Onsager's bound for 10 ions in a quartic trap

10 classical point ions move in three dimensions, each of charge q = 1. A pair at distance r has the energy qq′/r, and the trap gives each particle ρ⁴/4 − 2ρ²/2, where ρ is its distance from the centre. Enclose the lowest energy E₀.

Bounds are rounded outwards (lower ones down, upper ones up). Gaps come from the printed bounds.

Onsager's idea is to smear each charge over a ball of radius a. By Newton's theorem that can only lower the repulsions, and it adds the self-energy 3q²/(5a). The result is a charged fluid, whose energy is convex in its density, so it can't lie below the fluid's equilibrium.

Averaging over the ball takes ρ² to ρ² + (3/5)a² and ρ⁴ to ρ⁴ + 2a²ρ² + (3/7)a⁴. With a = 0.71 (the best in a scan by steps of 0.01), a ball in the well W = ρ⁴/4 − 2.5041ρ²/2 thus has the true trap energy minus 0.35147. In equilibrium Gauss's law puts the charge y = ρ²W′ = ρ⁵ − 2.5041ρ³ within ρ, so the fluid runs from ρ = 1.5824 to R = 1.95842, where y = 10. Its energy ∫ (y/ρ + W) dy is the rise of 0.694444ρ⁹ − 4.02445ρ⁷ + 5.64347ρ⁵ between them, which is 12.99 with the unrounded edges and coefficients. Correcting 10 trap energies, and removing 10 self-energies of 0.84507, gives E₀ ≥ 8.05. These other radii do worse:
a | coefficient of ρ²/2 | inner edge | outer edge | self-energy | lower bound
0.41 | −2.1681 | 1.472 | 1.903 | 1.4634 | 4.7
0.51 | −2.2601 | 1.503 | 1.918 | 1.1765 | 6.8
0.61 | −2.3721 | 1.54 | 1.936 | 0.9836 | 7.7
0.81 | −2.6561 | 1.63 | 1.984 | 0.7407 | 7.8
0.91 | −2.8281 | 1.682 | 2.013 | 0.6593 | 7.1
1.11 | −3.2321 | 1.798 | 2.083 | 0.5405 | 4.9

The best of 300 numerical descents gives 8.05 ≤ E₀ ≤ 11.14. Its particles lie at these ρ:
fluid | crystal | 2a | median distance to the nearest particle
1.58–1.96 | 10 at 1.65 | 1.42 | 1.77

No two balls overlap in it, so the whole gap is the smeared crystal's energy above the fluid's. Relative to the correlation energy, 9.650, by which the crystal undercuts the 20.79 of a fluid in the true trap, the gap is 32%.